Anisotropic two-mode Rabi model with a Stark term and a Kerr term: lowest level of a sector

A doublet (σz = ±1, σ₊ = σ₋† = |↑⟩⟨↓|) couples to untruncated oscillators a and b. In units of a's quantum,
H = a†a + 2b†b + 2.5σz − 0.5σz a†a + 0.5a†²a² + 0.3(abσ₊ + a†b†σ₋) + 0.4(a†b†σ₊ + abσ₋).
Enclose the lowest energy E among the states that H connects to |0,0,↓⟩ (no quanta in a, none in b).

Bounds and percentage ranges are rounded outwards (lower ends down, upper ends up). Gaps, misses and percentage errors come from the printed numbers.

abσ₊ annihilates |0,0,↓⟩, and a†b†σ₊ and a†b†σ₋ alternately generate |0,0,↓⟩, |1,1,↑⟩, |2,2,↓⟩, |3,3,↑⟩, |4,4,↓⟩, …. In this chain d(n) = ⟨n|H|n⟩ and β(n) = ⟨n−1|H|n⟩², counting sites from 0.
|2j,2j,↓⟩: d(2j) = 2j + 2(2j) − 2.5 + 0.5(2j) + 0.5(2j)(2j−1) = 2j² + 6j − 2.5, β(2j) = 0.09(2j)².
|2j+1,2j+1,↑⟩: d(2j+1) = (2j+1) + 2(2j+1) + 2.5 − 0.5(2j+1) + 0.5(2j+1)(2j) = 2j² + 6j + 5, β(2j+1) = 0.16(2j+1)².
Thus d = −2.5, 5, 5.5, 13, 17.5, 25, 33.5, 41, … and β = 0, 0.16, 0.36, 1.44, 1.44, 4, 3.24, 7.84, ….

For any weight q > 0, a link can lower the energy by at most qψ(n)² + (β/q)ψ(n−1)², by a completed square. So H ≥ diag R, with R(n) = d(n) − q(n) − β(n+1)/q(n+1) and q(0) = 0. The weights q(2j) = 2j and q(2j+1) = 5(2j+1) give
R(2j) = 2j² + 6j − 2.5 − 2j − 0.032(2j+1) = 2j² + 3.936j − 2.532,
R(2j+1) = 2j² + 6j + 5 − 5(2j+1) − 0.09(2j+2) = 2j² − 4.18j − 0.18.
So R = −2.532, −0.18, 3.404, −2.36, 13.34, … and E ≥ R(0) = −2.532.

Now keep sites 0 to 3 exact. For the tail, q(2j) = 3(2j) and q(2j+1) = 5(2j+1) give
R(2j) = 2j² + 6j − 2.5 − 3(2j) − 0.032(2j+1) = 2j² − 0.064j − 2.532,
R(2j+1) = 2j² + 6j + 5 − 5(2j+1) − 0.03(2j+2) = 2j² − 4.06j − 0.06.
Beyond site 3, R(n) ≥ R(5) = −0.18 ≥ x = −2.5216, so there the pivots of H − x, eliminated inwards by p(n) = d(n) − x − β(n+1)/p(n+1), are at least q(n). From q(4) = 12, rounding down:
p(3): 15.5216 − 1.44/12 → 15.4016
p(2): 8.0216 − 1.44/15.4016 → 7.9281
p(1): 7.5216 − 0.36/7.9281 → 7.4761
p(0): 0.0216 − 0.16/7.4761 → 0.0001
All are positive, so E ≥ −2.5216. The state ψ = (200, −11, 1) has Σψ² = 40122 and Σdψ² = −100000 + 605 + 5.5 = −99389.5, and the links subtract 2(2200√0.16 + 11√0.36) ≥ 1773.2, so ⟨H⟩ ≤ (−99389.5 − 1773.2)/40122 ≤ −2.5213.

The coupling lowers the level by S = d(0) − E ≈ 0.0214. Each row is a separate certificate, whose pivots keep more digits than the worked ones.
last site kept | lower (pivots) | upper (chain cut there) | gap/S | time
1 | −2.52145 | −2.52127 | 0.0084 | 3 ms
2 | −2.5214019 | −2.5214003 | 7.5e-5 | 3 ms
3 | −2.521401841 | −2.521401828 | 6.1e-7 | 4 ms

The bound −2.532 misses by 50% of S, of which 64% is ⟨R⟩ − R(0) and 36% the dropped squares. Uncertified, ⟨a†a⟩ ≈ 0.00289, ⟨b†b⟩ ≈ 0.00289 and ⟨σz⟩ ≈ −0.994.

Second-order perturbation theory about site 0 gives −2.5 − 0.16/7.5 ≈ −2.521333333, which is too high by 0.32% of S. Fourth order adds (0.16/7.5²)(0.16/7.5 − 0.36/8) ≈ −0.000067319, and the sum, −2.521400652, is too high by 0.0054% to 0.0056% of S. Without the odd links (rotating-wave approximation) the lowest level is the unpaired |0,0,↓⟩, at −2.5, which is too high by 100% of S.

With the couplings scaled by λ, new round weights, and the miss and S taken from each row's upper bound:
λ | bound from the least R | E | its miss/S
0.25 | −2.502000 | [−2.501334, −2.501333] | 50%
0.5 | −2.50800 | [−2.50534, −2.50533] | 50%
1.5 | −2.5720 | [−2.5484, −2.5483] | 49%
2 | −2.6280 | [−2.5865, −2.5864] | 48%
3 | −2.860 | [−2.699, −2.698] | 82%